Effective mass along ∇y from the ground state's density, in an oblique lattice with plane group p1

In the infinite continuum, H = −∇² + (∇²√ρ)/√ρ has ground state √ρ, where

ρ = 1 − 0.25 C₁ + 0.25 C₂ + 0.25 C₃
C₁ = sin x
C₂ = cos y
C₃ = cos(x − y)

The coordinates are the phases of the reciprocal basis vectors, in which ∇² = ∂x² + 0.5∂x∂y + 1.5∂y². For small k along ∇y the lowest band is φ|k|². Bound φ = m/m*, which is also a mean-field condensate's superfluid fraction at this density.

Bounds are rounded outwards (lower ones down, upper ones up). Percentages come from the printed numbers.

For periodic u, the state √ρ exp(iκ(y + u)) has energy κ²J, where J = ⟨ρ|∇(y + u)|²⟩ is a mean over the cell. The best u is exact to order κ², so φ = min J/1.5. Subdividing the cell proves 0.35 ≤ ρ ≤ 1.65, so φ ≥ 0.35. By Cauchy–Schwarz, any conserved current also gives a lower bound. A uniform one gives φ ≥ 1/⟨1/ρ⟩ ≥ 0.88. At fixed y, ρ averages to 1 + 0.25 cos y, so the best u(y) gives the harmonic mean of that, φ ≤ 0.969.

Any u has a residual r = ∇·ρ∇(y + u), and correcting it would lower J by exactly ⟨r (−∇·ρ∇)⁻¹ r⟩. Replacing ρ there by its extremes puts the minimum between J − R/0.35 and J − R/1.65, where R = ⟨r (−∇²)⁻¹ r⟩. These twelve waves are needed, with −∇²f = tf:

wave | t | mean square
f₁ = cos x | 1 | 1/2
f₂ = sin y | 1.5 | 1/2
f₃ = sin(x − y) | 2 | 1/2
f₄ = sin x | 1 | 1/2
f₅ = cos y | 1.5 | 1/2
f₆ = cos(x − y) | 2 | 1/2
f₇ = cos(x + y) | 3 | 1/2
f₈ = sin 2x | 4 | 1/2
f₉ = cos(2x − y) | 4.5 | 1/2
f₁₀ = sin(x − 2y) | 6 | 1/2
f₁₁ = sin 2y | 6 | 1/2
f₁₂ = sin(2x − 2y) | 8 | 1/2

∇y·∇C₁ = 0.25 f₁, ∇y·∇C₂ = −1.5 f₂ and ∇y·∇C₃ = 1.25 f₃. So u = 0 has r = −0.0625 f₁ − 0.375 f₂ + 0.3125 f₃ and R = 0.0625²×(1/2)/1 + 0.375²×(1/2)/1.5 + 0.3125²×(1/2)/2 ≈ 0.07324, giving 0.860 ≤ φ ≤ 0.971, which gains nothing from below. Next vary u in f₁, f₂ and f₃.

−∇·(C₁∇f₁) = f₈
−∇·(C₂∇f₁) = (3/8) f₆ + (5/8) f₇
−∇·(C₃∇f₁) = (1/8) f₅ + (7/8) f₉
−∇·(C₁∇f₂) = (5/8) f₆ − (7/8) f₇
−∇·(C₂∇f₂) = (3/2) f₁₁
−∇·(C₃∇f₂) = (1/8) f₄ − (11/8) f₁₀
−∇·(C₁∇f₃) = (5/8) f₅ − (11/8) f₉
−∇·(C₂∇f₃) = (3/8) f₄ + (13/8) f₁₀
−∇·(C₃∇f₃) = 2 f₁₂

With coefficients c₁, c₂ and c₃, J = 1.5 + 0.0625 c₁ + 0.375 c₂ − 0.3125 c₃ + 0.5 c₁² + 0.75 c₂² + c₃². Near its minimum, u = −0.06 f₁ − 0.25 f₂ + 0.16 f₃ has J ≈ 1.42678 and
r = −0.0025 f₁ − 0.0075 f₃ − 0.0071875 f₄ + 0.026875 f₅ − 0.0334375 f₆ + 0.0640625 f₇ − 0.015 f₈ − 0.041875 f₉ − 0.1509375 f₁₀ + 0.09375 f₁₁ − 0.08 f₁₂.
Then R ≈ 0.00450 (its largest parts being 42% from f₁₀, 16% from f₁₁ and 15% from f₇), so 0.9426 ≤ φ ≤ 0.9494. The best u has the symmetry of ∇y·∇ρ, and all such waves up to a cutoff give:

symmetrized waves in u | J/1.5 ≤ | φ ≥ | φ ≤ | width/(1 − φ) | time
6 with t ≤ 2 | 0.9509 | 0.9432 | 0.9493 | 12% | 1 ms
16 with t ≤ 6 | 0.9483 | 0.9469 | 0.9480 | 2.1% | 1 ms
38 with t ≤ 14.5 | 0.947698 | 0.947637 | 0.947685 | 0.092% | 1 ms
86 with t ≤ 34.5 | 0.9476711 | 0.9476687 | 0.9476706 | 0.0036% | 5 ms
192 with t ≤ 72 | 0.94766995 | 0.94766993 | 0.94766995 | 3.8×10⁻⁵% | 3 ms

So 1.05521969 ≤ m*/m ≤ 1.05521973. Second order in ρ − 1 gives 1 − 0.07324/1.5, which is provably too high, by about 6.7% of 1 − φ. Along ∇x, φ lies in [0.9562, 0.9563], so that direction is lighter.

Changing the modulation gives:

ρ | second order | certified φ
1 − 0.125 C₁ + 0.125 C₂ + 0.125 C₃ | 0.9878 | [0.9876, 0.9877]
1 + 0.25 C₂ + 0.25 C₃ | 0.9525 | [0.9502, 0.9503]
1 − 0.25 C₁ + 0.25 C₃ | 0.9824 | [0.9818, 0.9819]
1 − 0.25 C₁ + 0.25 C₂ | 0.9674 | [0.9661, 0.9662]